Ground state of 4 logarithmic charges on the interval (0, 1) beside 2 fixed charges

4 classical unit charges move on the interval (0, 1), with the pair energy −ln|x − x′|. Each also has the energy U(x) = −(3/2) ln|x| − (3/2) ln|x − 1|, from a charge 3/2 fixed at 0 and a charge 3/2 fixed at 1. Find the lowest energy E₀, and how close small clusters come to it from below.

Bounds are rounded outwards (lower ones down, upper ones up). Gaps come from the printed bounds.

With the order fixed, every term is convex, so the energy lies above its tangent plane and a stationary point is that sector's minimum. Following Stieltjes, let y = Π(x − x_i). The force on x_i from the other mobile charges is y″/(2y′), and must equal U′ = −(3/2)/x − (3/2)/(x − 1). So (x² − x)y″ + (6x − 3)y′ vanishes at all 4 zeros of y, and is a multiple of y. The leading power fixes the factor as 36.

The operator acts as x ↦ 6x − 3, x² ↦ 14x² − 8x, x³ ↦ 24x³ − 15x², x⁴ ↦ 36x⁴ − 24x³. Matching powers from the top, each coefficient is the one before times −2, −15/22, −4/15, −1/12, so y is proportional to the shifted Jacobi polynomial 33x⁴ − 66x³ + 45x² − 12x + 1, with zeros at 0.153, 0.375, 0.625, 0.847.

The energy needs only symmetric functions. The discriminant Π(x_i − x_j)² is 2⁴·3⁻³·11⁻⁵, while |y(0)| = 3⁻¹·11⁻¹ and |y(1)| = 3⁻¹·11⁻¹. So
E₀ = −2 ln 2 + 4.5 ln 3 + 5.5 ln 11,
which lies between 16.745884 and 16.745885.

Cluster bounds, for comparison. Averaging over all subsets of m charges, E is 12/(m(m − 1)) times the mean energy of a subset in the weaker field tU, with t = (m − 1)/3. The same equation gives a subset's minimum. The last column is the gap per pair, relative to the unit coupling.
m | t | polynomial | best positions | minimum | factor | lower bound | gap
2 | 1/3 | 6x² − 6x + 1 | 0.211, 0.789 | 2.34107 | 6 | 14.046 | 45%
3 | 2/3 | 14x³ − 21x² + 9x − 1 | 0.173, 0.5, 0.827 | 7.93536 | 2 | 15.870 | 15%